The 0⁺ sectors of a biexciton of mass ratio 5

Two holes (1, 2) of charge +1 and mass 5 and two electrons (3, 4) of charge −1 and mass 1 move in continuous three-dimensional space, with H = Σ pᵢ²/2mᵢ + Σᵢ<ⱼ qᵢqⱼ/rᵢⱼ, ħ = 1 and zero total momentum. The orbital function has L = 0 and even parity. A sector is named by its signs under exchange of the holes and of the electrons, +1 for a spin singlet and −1 for a triplet. Where does each sector's continuum start, and can levels be proved to lie below it?

Bounds are rounded outwards (lower ones down, upper ones up). Binding energies and percentages come from the printed trial energies and the exact thresholds, and are rounded down.

A trial energy proves binding if it's below the lowest breakup that the sector's symmetry allows. An exciton has the reduced mass 5/6, levels at (−5/12)/n², and ⟨r⟩ = 1.80 in 1s. Two 1s excitons need a relative angular momentum ℓ = 0. Exchanging both the holes and the electrons swaps them, so the product of the signs must be (−1)^ℓ = +1. Excitons in different states can be combined with any signs. A verified local energy (Barta) puts the trion with two holes above −0.4525 and that with two electrons above −0.4390, which is higher than any threshold below.

The trial functions are sums of 1, 4, 12, 35, 100 and 300 correlated Gaussians, projected on each sector, optimized under a growing cap on their widths and evaluated in ball arithmetic. A last basis of 450 is optimized for four levels. Mean distances are uncertified.

Sector (+1, +1): the signs' product is +1, and the threshold is 1s + 1s, at (−5/12)(1 + 1) = −5/6 ≈ −0.83333.
Upper bounds: −0.77375, −0.86025, −0.87874, −0.88089, −0.88108, −0.88108 (40 s).
Four Ritz values: −0.88108, −0.83330, −0.83324, −0.83310.
At least one level is bound, by at least 0.0477. The lowest trial energy is 5.72% below the threshold. Its lowest trial state has ⟨r⟩ = 2.81 (hole–hole), 2.38 (hole–electron) and 3.27 (electron–electron).

Sector (+1, −1): the signs' product is −1, and the threshold is 1s + 2s, at (−5/12)(1 + 1/4) = −25/48 ≈ −0.52083.
Upper bounds: −0.47168, −0.54612, −0.55571, −0.55755, −0.55774, −0.55775 (23 s).
Four Ritz values: −0.55775, −0.52079, −0.52070, −0.52058.
At least one level is bound, by at least 0.0369. The lowest trial energy is 7.08% below the threshold. Its lowest trial state has ⟨r⟩ = 3.55 (hole–hole), 4.98 (hole–electron) and 7.75 (electron–electron).

Sector (−1, +1): the signs' product is −1, and the threshold is 1s + 2s, at (−5/12)(1 + 1/4) = −25/48 ≈ −0.52083.
Upper bounds: −0.48249, −0.54694, −0.57028, −0.57395, −0.57429, −0.57431 (38 s).
Four Ritz values: −0.57430, −0.52915, −0.52082, −0.52079.
At least two levels are bound, by at least 0.0534 and 0.00831. The lowest trial energy is 10.2% below the threshold. Its lowest trial state has ⟨r⟩ = 5.45 (hole–hole), 4.21 (hole–electron) and 4.29 (electron–electron).

Sector (−1, −1): the signs' product is +1, and the threshold is 1s + 1s, at (−5/12)(1 + 1) = −5/6 ≈ −0.83333.
Upper bounds: −0.74252, −0.82115, −0.83104, −0.83288, −0.83310, −0.83330 (22 s).
Four Ritz values: −0.83331, −0.83326, −0.83317, −0.83302.
The best, −0.83331, isn't below the threshold, which neither proves nor excludes binding.

The trial energies for (+1, −1) and (−1, +1) lie above two 1s excitons, at −5/6, and would prove nothing without the symmetry argument.